Conserved strings in an Ising model with transverse fields on some sites on a trigonal bipyramid

Each site has a spin ½ with Pauli matrices X, Y, Z, and a string is a product of these. Find the lowest eigenvalue E₀, and the next, of
  (a) H = Z₁Z₂ + Z₁Z₃ + Z₁Z₄ + Z₁Z₅ + Z₂Z₃ + Z₂Z₄ + Z₂Z₅ + Z₃Z₄ + Z₃Z₅ − X₄
  (b) H = 2Z₁Z₂ + 2Z₁Z₃ + 2Z₁Z₄ + 4Z₁Z₅ + 2Z₂Z₃ + 3Z₂Z₄ + 3Z₂Z₅ + 2Z₃Z₄ + 4Z₃Z₅ − X₃
  (c) H = −Z₁Z₂ − 2Z₁Z₃ − 2Z₁Z₄ − 2Z₁Z₅ − 2Z₂Z₃ − 2Z₂Z₄ − 2Z₂Z₅ − 2Z₃Z₄ − 2Z₃Z₅ − 2X₁

Lower bounds are rounded down. Percentages come from the rounded numbers as printed.

(a) A sum Σ aP of mutually anticommuting strings squares to Σ a², so it is at least −√(Σ a²). Splitting the terms into such groups,
  −X₄ + Z₁Z₄ ≥ −√(1 + 1) = −√2
  Z₁Z₂ + Z₁Z₃ + Z₂Z₃ + Z₂Z₄ + Z₃Z₄ + Z₁Z₅ + Z₂Z₅ + Z₃Z₅ ≥ −8 (term by term)
and E₀ ≥ −8 − √2 ≥ −9.4143.

The independent strings q₁ = Z₁Z₂, q₂ = Z₁Z₃ and q₃ = Z₁Z₅ commute with each other and with every term, so each can be set to ±1. Since Z₂Z₄ = q₁·Z₁Z₄, Z₃Z₄ = q₂·Z₁Z₄, Z₁Z₂ = q₁, Z₁Z₃ = q₂, Z₁Z₅ = q₃, Z₂Z₃ = q₁q₂, Z₂Z₅ = q₁q₃, Z₃Z₅ = q₂q₃,
  H = q₁ + q₂ + q₃ + q₁q₂ + q₁q₃ + q₂q₃ + (1 + q₁ + q₂)Z₁Z₄ − X₄.
Here Z₁Z₄ and X₄ anticommute. In a sector their sum is traceless, and gives a square root with either sign.

Each row is a sector. Its lowest level is the constant, if any, minus the length of each vector of coefficients.
q₁ q₂ q₃ | constant | coefficients of Z₁Z₄, X₄ | lowest level
+ + + | 6 | (3, −1) | 6 − √10 ≈ 2.838
+ + − | 0 | (3, −1) | −√10 ≈ −3.162
+ − + | 0 | (1, −1) | −√2 ≈ −1.414
+ − − | −2 | (1, −1) | −2 − √2 ≈ −3.414
− + + | 0 | (1, −1) | −√2 ≈ −1.414
− + − | −2 | (1, −1) | −2 − √2 ≈ −3.414
− − + | −2 | (−1, −1) | −2 − √2 ≈ −3.414
− − − | 0 | (−1, −1) | −√2 ≈ −1.414

Each choice of the q's and of the roots' signs holds two states. So E₀ = −2 − √2 ≈ −3.4142, with six states. The next level is −√10, and the gap is 2 + √2 − √10 ≈ 0.2519. The first bound was 176% too low.

(b) Grouping the terms,
  −X₃ + 4Z₃Z₅ ≥ −√(1 + 16) = −√17
  2Z₁Z₂ + 2Z₁Z₃ + 2Z₂Z₃ + 2Z₁Z₄ + 3Z₂Z₄ + 2Z₃Z₄ + 4Z₁Z₅ + 3Z₂Z₅ ≥ −20 (term by term)
and E₀ ≥ −20 − √17 ≥ −24.1232.

The independent strings q₁ = Z₁Z₂, q₂ = Z₁Z₄ and q₃ = Z₁Z₅ commute with each other and with every term, so each can be set to ±1. Since Z₂Z₃ = q₁·Z₁Z₃, Z₃Z₄ = q₂·Z₁Z₃, Z₃Z₅ = q₃·Z₁Z₃, Z₁Z₂ = q₁, Z₁Z₄ = q₂, Z₁Z₅ = q₃, Z₂Z₄ = q₁q₂, Z₂Z₅ = q₁q₃,
  H = 2q₁ + 2q₂ + 4q₃ + 3q₁q₂ + 3q₁q₃ + (2 + 2q₁ + 2q₂ + 4q₃)Z₁Z₃ − X₃.
Here Z₁Z₃ and X₃ anticommute. In a sector their sum is traceless, and gives a square root with either sign.

q₁ q₂ q₃ | constant | coefficients of Z₁Z₃, X₃ | lowest level
+ + + | 14 | (10, −1) | 14 − √101 ≈ 3.950
+ + − | 0 | (2, −1) | −√5 ≈ −2.236
+ − + | 4 | (6, −1) | 4 − √37 ≈ −2.083
+ − − | −10 | (−2, −1) | −10 − √5 ≈ −12.236
− + + | −2 | (6, −1) | −2 − √37 ≈ −8.083
− + − | −4 | (−2, −1) | −4 − √5 ≈ −6.236
− − + | 0 | (2, −1) | −√5 ≈ −2.236
− − − | −2 | (−6, −1) | −2 − √37 ≈ −8.083

Each choice of the q's and of the roots' signs holds two states. So E₀ = −10 − √5 ≈ −12.2361, with two states. The next level is −2 − √37, and the gap is 8 + √5 − √37 ≈ 4.1533. The first bound was 97% too low.

(c) Grouping the terms,
  −2X₁ − 2Z₁Z₃ ≥ −√(4 + 4) = −2√2
  −Z₁Z₂ − 2Z₂Z₃ − 2Z₁Z₄ − 2Z₂Z₄ − 2Z₃Z₄ − 2Z₁Z₅ − 2Z₂Z₅ − 2Z₃Z₅ ≥ −15 (term by term)
and E₀ ≥ −15 − 2√2 ≥ −17.8285.

The independent strings q₁ = Z₂Z₃, q₂ = Z₂Z₄ and q₃ = Z₂Z₅ commute with each other and with every term, so each can be set to ±1. Since Z₁Z₃ = q₁·Z₁Z₂, Z₁Z₄ = q₂·Z₁Z₂, Z₁Z₅ = q₃·Z₁Z₂, Z₂Z₃ = q₁, Z₂Z₄ = q₂, Z₂Z₅ = q₃, Z₃Z₄ = q₁q₂, Z₃Z₅ = q₁q₃,
  H = −2q₁ − 2q₂ − 2q₃ − 2q₁q₂ − 2q₁q₃ + (−1 − 2q₁ − 2q₂ − 2q₃)Z₁Z₂ − 2X₁.
Here Z₁Z₂ and X₁ anticommute. In a sector their sum is traceless, and gives a square root with either sign.

q₁ q₂ q₃ | constant | coefficients of Z₁Z₂, X₁ | lowest level
+ + + | −10 | (−7, −2) | −10 − √53 ≈ −17.280
+ + − | −2 | (−3, −2) | −2 − √13 ≈ −5.606
+ − + | −2 | (−3, −2) | −2 − √13 ≈ −5.606
+ − − | 6 | (1, −2) | 6 − √5 ≈ 3.764
− + + | 2 | (−3, −2) | 2 − √13 ≈ −1.606
− + − | 2 | (1, −2) | 2 − √5 ≈ −0.236
− − + | 2 | (1, −2) | 2 − √5 ≈ −0.236
− − − | 2 | (5, −2) | 2 − √29 ≈ −3.385

Each choice of the q's and of the roots' signs holds two states. So E₀ = −10 − √53 ≈ −17.2801, with two states. The next level is −2 − √13, and the gap is 8 − √13 + √53 ≈ 11.6746. The first bound was 3.2% too low.